Forces and potentials from energy bounds for ¹Σ⁺ and ³Σ⁺ in He₃H⁵⁺ (line with spacings R, 2R/3 and R, R = 1.25 bohr)

Two electrons move in the continuum around fixed nuclei: He(1), He(2), He(3) and H lie on a line in that order, with spacings R, 2R/3 and R, where R = 1.25. In atomic units Ĥ = h₁ + h₂ + 1/r₁₂, with h = −∇²/2 − 2/r_He(1) − 2/r_He(2) − 2/r_He(3) − 1/r_H. Energies omit the nuclear repulsion, 4/0.8333 + 2/1.25 + 4/1.25 + 2/2.0833 + 4/2.0833 + 2/3.3333 ≈ 13.080. The point group is C∞v, of whose rotations about the z axis only multiples of 45° are used to sort the states. In each of the sectors ¹Σ⁺ (totally symmetric) and ³Σ⁺, the levels are E₀ ≤ E₁ ≤ …, with each multiplet counted once. What does an enclosure of E₀ prove about the exact state?

Bounds are rounded outwards (lower ones and ρ down, upper ones up), and the factor 2λ + 2c − s is rounded up. Relative widths come from the printed numbers.

Certified lower bounds on the levels of h include −6.677 (1σ), −5.036 (2σ), −3.965 (3σ) and −2.834 (4σ). Their sums bound the levels of Ĥ, as the repulsion is positive. Bazley's projection, 1/r₁₂ ≥ (Q r₁₂ Q)⁻¹ with Q spanned by the pairs of 23 orbitals, restores part of it:

sector | some low configurations without repulsion | Bazley's E₀ ≥ | Bazley's E₁ ≥
¹Σ⁺ | (1σ)² −13.354, 1σ 2σ −11.713, 1σ 3σ −10.642 | −12.138 | −10.777
³Σ⁺ | 1σ 2σ −11.713, 1σ 3σ −10.642, 1σ 4σ −9.511 | −11.026 | −9.937

A normalized ψ of K correlated Gaussians has λ = ⟨Ĥ⟩ and r = (Ĥ − λ)ψ. Even with half its kinetic energy, h is certified to stay above −9.3. So with T the electrons' kinetic energy and any s > 0, Ĥ + c ≥ (T + s)/2 for c = 18.6 + s/2. Given ρ ≤ E₁ and μ ≥ ⟨r|(Ĥ + c)⁻¹|r⟩, the weighted Temple inequality bounds λ − E₀ by ε = μ(ρ + c)/(ρ − λ). Where Bazley's bound on E₀ is closer, ε is the distance to that. The part χ of ψ orthogonal to the exact state lies above ρ and has ⟨χ|Ĥ − E₀|χ⟩ ≤ ε, so ‖χ‖² ≤ b = ε/(ρ − λ) and ⟨χ|T|χ⟩ ≤ τ = 2ε + (2λ + 2c − s)b. By hydrogen's inequality ⟨χ|1/r|χ⟩ ≤ ‖χ‖‖∇χ‖, its 1/r₁₂ is at most √(bτ), and its Σ1/r over both electrons twice that. For an operator A ≥ 0, √⟨A⟩ obeys the triangle inequality, so the exact mean lies between the two values (√⟨ψ|A|ψ⟩ ± √⟨χ|A|χ⟩)², once the larger is divided by 1 − b. Each step is rounded outwards, with μ covering the rounding of λ, and each ± has one more unit in its last digit for the rounding of the root before it.

¹Σ⁺ has ρ = −10.777, s = 2 and c = 19.6. Some smaller bases give:

K | λ | μ | ε | b | τ | √(T in ψ) ± √τ | exact T
32 | −12.0566 | 0.0116 | 0.0800 | 0.0626 | 0.980 | 2.176 ± 0.991 | [1.4, 10.7]
64 | −12.0603 | 0.00162 | 0.0112 | 0.00873 | 0.137 | 2.177 ± 0.372 | [3.2, 6.6]
128 | −12.06088 | 0.000180 | 0.00124 | 0.000966 | 0.0152 | 2.177 ± 0.125 | [4.2, 5.4]

At K = 256 (33 s), λ = −12.0609441 and μ = 1.45×10⁻⁵. Rounding up, ε = 0.0000997, b = 0.0000997/1.2839441 = 7.77×10⁻⁵, τ = 2·0.0000997 + 13.08·7.77×10⁻⁵ = 0.00122 and √(bτ) = 0.000308.

A | mean in ψ | its root ± √(bound in χ) | exact mean | relative width
T | 4.74159 | 2.1775 ± 0.0351 | [4.58, 4.90] | 6.7%
1/r₁₂ | 1.17368 | 1.0834 ± 0.0177 | [1.135, 1.213] | 6.6%
Σ1/r_He(1) | 1.50961 | 1.2287 ± 0.0250 | [1.44, 1.58] | 9.3%
Σ1/r_He(2) | 3.66700 | 1.9149 ± 0.0250 | [3.57, 3.77] | 5.5%
Σ1/r_He(3) | 3.23231 | 1.7979 ± 0.0250 | [3.14, 3.33] | 5.9%
Σ1/r_H | 1.15837 | 1.0763 ± 0.0250 | [1.10, 1.22] | 10%

³Σ⁺ has ρ = −9.937, s = 5 and c = 21.1. Some smaller bases give:

K | λ | μ | ε | b | τ | √(T in ψ) ± √τ | exact T
32 | −11.004 | 0.0117 | 0.022 | 0.0207 | 0.359 | 2.287 ± 0.601 | [2.8, 8.6]
64 | −11.0089 | 0.00171 | 0.0171 | 0.0160 | 0.278 | 2.288 ± 0.529 | [3.0, 8.1]
128 | −11.00957 | 0.000192 | 0.00200 | 0.00187 | 0.0325 | 2.288 ± 0.182 | [4.4, 6.2]

At K = 256 (33 s), λ = −11.009645 and μ = 1.99×10⁻⁵. Rounding up, ε = 0.000208, b = 0.000208/1.072645 = 0.000194, τ = 2·0.000208 + 15.19·0.000194 = 0.00337 and √(bτ) = 0.000809.

A | mean in ψ | its root ± √(bound in χ) | exact mean | relative width
T | 5.23711 | 2.2885 ± 0.0582 | [4.97, 5.51] | 10%
1/r₁₂ | 0.67072 | 0.8190 ± 0.0286 | [0.624, 0.719] | 14%
Σ1/r_He(1) | 2.31045 | 1.5200 ± 0.0404 | [2.18, 2.44] | 11%
Σ1/r_He(2) | 2.83687 | 1.6843 ± 0.0404 | [2.70, 2.98] | 9.9%
Σ1/r_He(3) | 2.76848 | 1.6639 ± 0.0404 | [2.63, 2.91] | 10%
Σ1/r_H | 1.08587 | 1.0421 ± 0.0404 | [1.00, 1.18] | 17%

The total energy E is E₀ ∈ [λ − ε, λ] plus the centres' own 13.08. The virial theorem gives the force on a uniform stretch, −R dE/dR = E + ⟨T⟩:

state | E | E + ⟨T⟩ | dE/dR | the frame tends to
¹Σ⁺ | [1.0189, 1.0191] | [5.5989, 5.9191] | [−4.74, −4.47] | expand
³Σ⁺ | [2.0701, 2.0704] | [7.0401, 7.5804] | [−6.07, −5.63] | expand

The exact means are ordered (with overlapping ones in braces) as follows.
T: ¹Σ⁺ < ³Σ⁺
1/r₁₂: ³Σ⁺ < ¹Σ⁺
Σ1/r_He(1): ¹Σ⁺ < ³Σ⁺
Σ1/r_He(2): ³Σ⁺ < ¹Σ⁺
Σ1/r_He(3): ³Σ⁺ < ¹Σ⁺
Σ1/r_H: {³Σ⁺, ¹Σ⁺}